The best shape of cluster for the spinless t–V model on the sawtooth chain at n = 1/2

Spinless fermions move on an infinite one-dimensional lattice with sites A and B in each cell. Each cell's bonds, with the far end's cell offset in brackets, are of two types:
  α (base): A–A(1), with t = 1
  β (teeth): A–B, B–A(1), with t = 2
Coordination numbers are 4 for A, and 2 for B.

  H = Σ_bonds [−t T_ij + V q_i q_j],

with T_ij = c†_i c_j + h.c. and q_i = n_i − ½. Here V = 1.5. There are n = 1/2 fermions per site, or 1 per cell, and e is the ground-state energy per site.

Which of these clusters of eight sites gives the highest lower bound on e? Sites are named by position, so B1 is site B of cell 1.
  (a) A0 A1 A2 A3 A4 A5 A6 B6
  (b) B0 A1 A2 A3 A4 A5 A6 B6
  (c) A0 B0 A1 A2 A3 A4 A5 B5
  (d) A0 A1 A2 B2 A3 A4 A5 B5
  (e) A0 B0 A1 B1 A2 A3 A4 A5
  (f) B0 A1 B1 A2 B2 A3 A4 B4
  (g) A0 B0 A1 B1 A2 A3 B3 A4
  (h) A0 B0 A1 B1 A2 B2 A3 A4
  (i) A0 B0 A1 B1 A2 B2 A3 B3

Bounds are rounded outwards (lower ones down, upper ones up). Gaps come from the printed numbers.

Averaging a ground state over the lattice's symmetries keeps its energy and gives equivalent terms equal means. So if a cluster operator h has the same total coefficient, for each type of term, as one cell of H − μ Σ q_i, then 2e = ⟨h⟩, which is at least the lowest level λ of h over all sectors of particle number. Each bound has its own best μ, and a cluster's means refer to a mixture of the lowest states of h with the right density. A cell has one α bond and two β bonds, so with the sites numbered as listed, equal weights are:
cluster | bonds | shape | weight of a bond (α, β) | of a site (A, B)
(a) | α 12 23 34 45 56 67, β 78 | path | 1/6, 2 | 1/7, 1
(b) | α 23 34 45 56 67, β 12 78 | path | 1/5, 1 | 1/6, 1/2
(c) | α 13 34 45 56 67, β 12 23 78 | triangle, five dangling sites | 1/5, 2/3 | 1/6, 1/2
(d) | α 12 23 35 56 67, β 34 45 78 | triangle, five dangling sites | 1/5, 2/3 | 1/6, 1/2
(e) | α 13 35 56 67 78, β 12 23 34 45 | two triangles, three dangling sites | 1/5, 1/2 | 1/6, 1/2
(f) | α 24 46 67, β 12 23 34 45 56 78 | two triangles, three dangling sites | 1/3, 1/3 | 1/4, 1/4
(g) | α 13 35 56 68, β 12 23 34 45 67 78 | three triangles | 1/4, 1/3 | 1/5, 1/3
(h) | α 13 35 57 78, β 12 23 34 45 56 67 | three triangles, one dangling site | 1/4, 1/3 | 1/5, 1/3
(i) | α 13 35 57, β 12 23 34 45 56 67 78 | three triangles, one dangling site | 1/3, 2/7 | 1/4, 1/4

Upper bounds come from trial states. Uncorrelated sites, filled at random, have energy 0. A Hartree–Fock state with about equal densities on equivalent sites gives e ≤ −1.51366. A matrix-product state of bond dimension 16 gives e ≤ −1.51672. A gap is the distance from a lower bound to −1.51672, relative to the energy 1.51672 gained over the uncorrelated sites.

Each bound is at its best μ. N lists the particle numbers in one optimal mixture, with uncertified probabilities.
cluster | equal weights | optimized weights | gap | N | seconds
(a) | −2.75825 | −2.43642 | 61% | 2 (0.174), 3 (0.230), 4 (0.291), 5 (0.024), 6 (0.272), 7 (0.006), others (0.003) | 0.1
(b) | −2.67994 | −2.43642 | 61% | 2 (0.020), 3 (0.336), 4 (0.287), 5 (0.339), 6 (0.018) | <0.1
(c) | −2.14633 | −1.60172 | 5.6% | 1 (0.016), 2 (0.191), 3 (0.138), 4 (0.277), 5 (0.206), 6 (0.152), 7 (0.020) | 0.3
(d) | −2.13065 | −1.60172 | 5.6% | 2 (0.292), 3 (0.008), 4 (0.313), 5 (0.262), 6 (0.035), 7 (0.088), others (0.002) | 0.2
(e) | −1.83361 | −1.54170 | 1.6% | 2 (0.022), 3 (0.533), 4 (0.244), 5 (0.011), 6 (0.190) | 0.3
(f) | −1.79332 | −1.54114 | 1.6% | 3 (0.134), 4 (0.732), 5 (0.134) | 0.3
(g) | −1.66154 | −1.54170 | 1.6% | 3 (0.37), 4 (0.36), 5 (0.27) | 0.2
(h) | −1.68231 | −1.52547 | 0.58% | 3 (0.29), 4 (0.55), 5 (0.16) | 0.2
(i) | −1.63077 | −1.52545 | 0.58% | 4 (0.999), others (0.001) | 0.3

Clusters (h) and (i) tie for best (to within 0.00002) after optimization, while with equal weights (i) is best. Reweighting helps (c) most, by 0.54461.

The weights of (b), at μ = 0, round to
  h = −(T_23 + T_67)/2 − 4(T_12 + T_78)/2 + 1.5(q_2 q_3 + q_6 q_7)/2 + 3(q_1 q_2 + q_7 q_8)/2.
With 0, 1, 2, … fermions the lowest levels are about 1.12, −1.87, −4.873, −4.873, −4.873, −4.873, −4.873, −1.87, 1.12. The proved minimum gives e ≥ −4.87283/2 ≥ −2.43642.

For (i), at μ = 1.66, h is the sum over rows of the coefficient times the average of the operators.
operators | equal share | mean at equal shares (uncertified) | optimized coefficient, rounded
T_ij on α bonds, total −1:
  T_13 | 1/3 | 0.34 | −0.14
  T_35 | 1/3 | 0.29 | −0.72
  T_57 | 1/3 | 0.24 | −0.14
T_ij on β bonds, total −4:
  T_12 | 1/7 | 0.86 | −0.23
  T_23 | 1/7 | 0.45 | −0.52
  T_34 | 1/7 | 0.70 | −1.25
  T_45 | 1/7 | 0.54 | −1.25
  T_56 | 1/7 | 0.68 | −0.51
  T_67 | 1/7 | 0.50 | −0.22
  T_78 | 1/7 | 0.81 | −0.02
q_i q_j on α bonds, total 1.5:
  q_1 q_3 | 1/3 | −0.02 | 0.54
  q_3 q_5 | 1/3 | −0.02 | 0.4
  q_5 q_7 | 1/3 | −0.01 | 0.56
q_i q_j on β bonds, total 3:
  q_1 q_2 | 1/7 | −0.18 | 0.44
  q_2 q_3 | 1/7 | −0.05 | 0.63
  q_3 q_4 | 1/7 | −0.13 | 0.44
  q_4 q_5 | 1/7 | −0.08 | 0.43
  q_5 q_6 | 1/7 | −0.13 | 0.64
  q_6 q_7 | 1/7 | −0.07 | 0.46
  q_7 q_8 | 1/7 | −0.18 | −0.04
q_i on A, total −1.66:
  q_1 | 1/4 | −0.08 | −0.18
  q_3 | 1/4 | −0.09 | −0.66
  q_5 | 1/4 | −0.08 | −0.65
  q_7 | 1/4 | −0.06 | −0.17
q_i on B, total −1.66:
  q_2 | 1/4 | −0.05 | −0.24
  q_4 | 1/4 | 0.06 | −1.19
  q_6 | 1/4 | 0.11 | −0.23
  q_8 | 1/4 | 0.21 | 0
The levels are about 2.78, −1.09, −2.31, −3.049, −3.051, −3.047, −2.97, −1.90, −0.54. The proved minimum gives e ≥ −3.05116/2 = −1.52558. A separate certificate, not shown, has less rounded coefficients, and its own minimum over all particle numbers gives −1.52545. Equal weights let ⟨T_12⟩ exceed ⟨T_23⟩ by 0.41, and the optimum brings both to about 0.63.

The gap 0.00873 of (i) splits among the terms of H by the difference of their uncertified means:
term | coefficient per site | mean in the bound | in the best trial state | part of the gap
T_ij on α bonds | −0.5 | 0.2077 | 0.2558 | −0.0241
T_ij on β bonds | −2 | 0.6273 | 0.6118 | 0.0310
q_i q_j on α bonds | 0.75 | −0.0072 | −0.0103 | −0.0023
q_i q_j on β bonds | 1.5 | −0.1077 | −0.1050 | 0.0041

Two shapes can share H, each adding its own λ. Pairing (i) with (a), (b), (c), (d), (e), (f), (g) or (h) gains nothing at this precision.

Result: −1.52545 ≤ e ≤ −1.51672, a gap of 0.58%. The lower bound comes from the separate certificate for cluster (i).

With V set to zero, the optimized bounds become (a) −2.06156, (b) −2.06156, (c) −1.41422, (d) −1.41422, (e) −1.37437, (f) −1.37389, (g) −1.37437, (h) −1.36219 and (i) −1.36219, so the lead is unchanged.